Three Coulomb attractions of strengths 1, 2 and 3 between masses 1, 4 and ∞

In the 3D continuum (ħ = 1), three particles with masses 1, 4 and ∞ have
H = p₁²/2 + p₂²/8 − 1/r₁₂ − 2/r₁₃ − 3/r₂₃.
E is the bottom of the spectrum, with particle 3 fixed.

Final and intermediate bounds are rounded outwards (lower ones down, upper ones up), with their coefficients rounded in the safe direction and the minima after the result to the nearest. Gaps come from the printed bounds.

1. Pairs. If the momentum k is conjugate to a separation r, then ak² − g/r is a hydrogen atom, so at least −g²/(4a). A sum of such terms is at least the sum of their minima. If each particle splits its kinetic energy equally among its pairs, they get a = 5/16, 1/4, 1/16, and E ≥ −(1/(5/16) + 4/(1/4) + 9/(1/16))/4 = −40.8.

2. Better shares. Each of these momenta is conjugate to its pair's separation, and is squared using p₃ as a name for −p₁ − p₂:
k₁₂ = 0.95p₁ − p₂/20, k₁₂² = 0.95p₁² + p₂²/20 − 0.0475p₃²
k₁₃ = p₁, k₁₃² = p₁²
k₂₃ = 0.93p₂ − 0.07p₃, k₂₃² = −0.0651p₁² + 0.93p₂² + 0.07p₃²
The kinetic energy is at least 0.183k₁₂² + 0.334k₁₃² + 0.124k₂₃², term by term:
p₁²: 0.95·0.183 + 0.334 − 0.0651·0.124 ≤ 1/2
p₂²: 0.05·0.183 + 0.93·0.124 ≤ 1/8
p₃²: −0.0475·0.183 + 0.07·0.124 ≤ 0
So E ≥ −(1/0.183 + 4/0.334 + 9/0.124)/4 ≥ −22.51.

3. Local energy. The positive ψ = exp(−0.8r₁₂ − 2r₁₃ − 12r₂₃) cancels every 1/r, and by Barta's inequality E is at least the least value of
Hψ/ψ = −0.4 − 2 − 18 − 1.6·cos θ₁ − 2.4·cos θ₂,
where θᵢ is the triangle's angle at i. The cosine terms are largest on a line with particle 3 in the middle, where they give 2.4 + 1.6 = 4. So E ≥ −24.4.

4. A trial state. Any state's mean energy bounds E from above. Put r₁₂ = x + y, r₁₃ = x + z, r₂₃ = y + z, with volume r₁₂r₁₃r₂₃ dx dy dz. For the weight exp(−αx − βy − γz), let Π = αβγ. In units of 1/Π³, the overlap (the integral of 1) is 2(α + β + γ)(αβ + αγ + βγ) − 4Π, and the integral of 1/r₁₂ is 2α²β² + (α + β + γ)Π. By parts, ψ = e^(−F) has ⟨p²⟩ = ⟨∇²F⟩/2. Take ψ = exp(−3r₁₃/2 − 13r₂₃/2).
ψ² has (α, β, γ) = (3, 13, 16), Π = 624 and overlap 2·32·295 − 4·624 = 16384. 1/r₁₂ gives 2·39² + 19968 = 23010, 1/r₁₃ gives 2·48² + 19968 = 24576 and 1/r₂₃ gives 2·208² + 19968 = 106496.
Then p₁² gives (3/2)·24576 = 36864 and p₂² gives (13/2)·106496 = 692224. The kinetic energy is (1/2)·36864 + (1/8)·692224 = 104960 and the net attraction is 23010 + 2·24576 + 3·106496 = 391650.
Multiplying the exponents by λ gives ⟨H⟩ ≤ 6.4063λ² − 23.904λ. At λ ≈ 1.866, E ≤ −23.904²/(4·6.4063) ≤ −22.29.

Result: −22.51 ≤ E ≤ −22.29. Relative to the trial state's total binding, 22.29, the gaps are 83.0% (equal shares), 0.99% (tuned shares) and 9.5% (local energy). A large basis gives −22.33 (uncertified), 0.18 above the lower bound and 0.04 below the upper.

In the trial state at λ = 1.866, ⟨p₁²⟩ ≈ 7.8344, ⟨p₂²⟩ ≈ 147.11 and ⟨p₃²⟩ ≈ 154.95. The pair terms of step 2 then average:
12: 0.183·7.4381 − 2.6206 ≈ −1.26, against the minimum −1.37
13: 0.334·7.8344 − 2·2.7990 ≈ −2.98, against the minimum −2.99
23: 0.124·147.15 − 3·12.129 ≈ −18.14, against the minimum −18.15

Second case. Three particles with masses 1, 4 and ∞ have
H = p₁²/2 + p₂²/8 − 1/r₁₂ − 4/r₁₃ − 2/r₂₃.

1. Pairs. If each particle splits its kinetic energy equally among its pairs, they get a = 5/16, 1/4, 1/16, and E ≥ −(1/(5/16) + 16/(1/4) + 4/(1/16))/4 = −32.8.

2. Better shares. Each of these momenta is conjugate to its pair's separation, and is squared using p₃ as a name for −p₁ − p₂:
k₁₂ = 0.8p₁ − p₂/5, k₁₂² = 0.8p₁² + p₂²/5 − 0.16p₃²
k₁₃ = 0.98p₁ − p₃/50, k₁₃² = 0.98p₁² − 0.0196p₂² + p₃²/50
k₂₃ = 0.9p₂ − p₃/10, k₂₃² = −0.09p₁² + 0.9p₂² + p₃²/10
The kinetic energy is at least 0.127k₁₂² + 0.417k₁₃² + 0.119k₂₃², term by term:
p₁²: 0.8·0.127 + 0.98·0.417 − 0.09·0.119 ≤ 1/2
p₂²: 0.2·0.127 − 0.0196·0.417 + 0.9·0.119 ≤ 1/8
p₃²: −0.16·0.127 + 0.02·0.417 + 0.1·0.119 ≤ 0
So E ≥ −(1/0.127 + 16/0.417 + 4/0.119)/4 ≥ −19.97.

3. Local energy. The positive ψ = exp(−0.8r₁₂ − 4r₁₃ − 8r₂₃) cancels every 1/r, and by Barta's inequality E is at least the least value of
Hψ/ψ = −0.4 − 8 − 8 − 3.2·cos θ₁ − 1.6·cos θ₂,
where θᵢ is the triangle's angle at i. The cosine terms are largest on a line with particle 3 in the middle, where they give 3.2 + 1.6 = 4.8. So E ≥ −21.2.

4. A trial state. Take ψ = exp(−r₁₂/2 − 3r₁₃ − 6r₂₃).
ψ² has (α, β, γ) = (7, 13, 18), Π = 1638 and overlap 2·38·451 − 4·1638 = 27724. 1/r₁₂ gives 2·91² + 62244 = 78806, 1/r₁₃ gives 2·126² + 62244 = 93996 and 1/r₂₃ gives 2·234² + 62244 = 171756.
Then p₁² gives (1/2)·78806 + 3·93996 = 321391 and p₂² gives (1/2)·78806 + 6·171756 = 1069939. The kinetic energy is (1/2)·321391 + (1/8)·1069939 = 2355503/8 and the net attraction is 78806 + 4·93996 + 2·171756 = 798302.
Multiplying the exponents by λ gives ⟨H⟩ ≤ 10.621λ² − 28.794λ. At λ ≈ 1.356, E ≤ −28.794²/(4·10.621) ≤ −19.51.

Result: −19.97 ≤ E ≤ −19.51. Relative to the trial state's total binding, 19.51, the gaps are 68.1% (equal shares), 2.4% (tuned shares) and 8.7% (local energy). A large basis gives −19.54 (uncertified).

Since ⟨k²⟩ ≥ ⟨1/r⟩², step 2 also shows that the true ground state has Σ a(⟨1/r⟩ − g/(2a))² ≤ 19.97 − 19.51 = 0.46. Hence
⟨1/r₁₂⟩ lies within √(0.46/0.127) of 1/(2·0.127), so between 2.03 and 5.85; the trial state has 3.85.
⟨1/r₁₃⟩ lies within √(0.46/0.417) of 4/(2·0.417), so between 3.74 and 5.85; the trial state has 4.60.
⟨1/r₂₃⟩ lies within √(0.46/0.119) of 2/(2·0.119), so between 6.43 and 10.37; the trial state has 8.40.

Third case. Three particles with masses 1, 4 and ∞ have
H = p₁²/2 + p₂²/8 − 1/r₁₂ − 4/r₁₃ − 4/r₂₃.

1. Pairs. If each particle splits its kinetic energy equally among its pairs, they get a = 5/16, 1/4, 1/16, and E ≥ −(1/(5/16) + 16/(1/4) + 16/(1/16))/4 = −80.8.

2. Better shares. Each of these momenta is conjugate to its pair's separation, and is squared using p₃ as a name for −p₁ − p₂:
k₁₂ = 0.9p₁ − p₂/10, k₁₂² = 0.9p₁² + p₂²/10 − 0.09p₃²
k₁₃ = p₁, k₁₃² = p₁²
k₂₃ = 0.92p₂ − 0.08p₃, k₂₃² = −0.0736p₁² + 0.92p₂² + 0.08p₃²
The kinetic energy is at least 0.11k₁₂² + 0.41k₁₃² + 0.123k₂₃², term by term:
p₁²: 0.9·0.11 + 0.41 − 0.0736·0.123 ≤ 1/2
p₂²: 0.1·0.11 + 0.92·0.123 ≤ 1/8
p₃²: −0.09·0.11 + 0.08·0.123 ≤ 0
So E ≥ −(1/0.11 + 16/0.41 + 16/0.123)/4 ≥ −44.55.

3. Local energy. The positive ψ = exp(−0.8r₁₂ − 4r₁₃ − 16r₂₃) cancels every 1/r, and by Barta's inequality E is at least the least value of
Hψ/ψ = −0.4 − 8 − 32 − 3.2·cos θ₁ − 3.2·cos θ₂,
where θᵢ is the triangle's angle at i. The cosine terms are largest on a line with particle 3 in the middle, where they give 3.2 + 3.2 = 6.4. So E ≥ −46.8.

4. A trial state. Take ψ = exp(−r₁₃ − 7r₂₃/2).
ψ² has (α, β, γ) = (2, 7, 9), Π = 126 and overlap 2·18·95 − 4·126 = 2916. 1/r₁₂ gives 2·14² + 2268 = 2660, 1/r₁₃ gives 2·18² + 2268 = 2916 and 1/r₂₃ gives 2·63² + 2268 = 10206.
Then p₁² gives 2916 and p₂² gives (7/2)·10206 = 35721. The kinetic energy is (1/2)·2916 + (1/8)·35721 = 47385/8 and the net attraction is 2660 + 4·2916 + 4·10206 = 55148.
Multiplying the exponents by λ gives ⟨H⟩ ≤ 2.0313λ² − 18.912λ. At λ ≈ 4.655, E ≤ −18.912²/(4·2.0313) ≤ −44.01.

Result: −44.55 ≤ E ≤ −44.01. Relative to the trial state's total binding, 44.01, the gaps are 83.6% (equal shares), 1.2% (tuned shares) and 6.3% (local energy). A large basis gives −44.07 (uncertified).

Since ⟨k²⟩ ≥ ⟨1/r⟩², step 2 also shows that the true ground state has Σ a(⟨1/r⟩ − g/(2a))² ≤ 44.55 − 44.01 = 0.54. Hence
⟨1/r₁₂⟩ lies within √(0.54/0.11) of 1/(2·0.11), so between 2.32 and 6.77; the trial state has 4.25.
⟨1/r₁₃⟩ lies within √(0.54/0.41) of 4/(2·0.41), so between 3.73 and 6.03; the trial state has 4.66.
⟨1/r₂₃⟩ lies within √(0.54/0.123) of 4/(2·0.123), so between 14.1 and 18.4; the trial state has 16.3.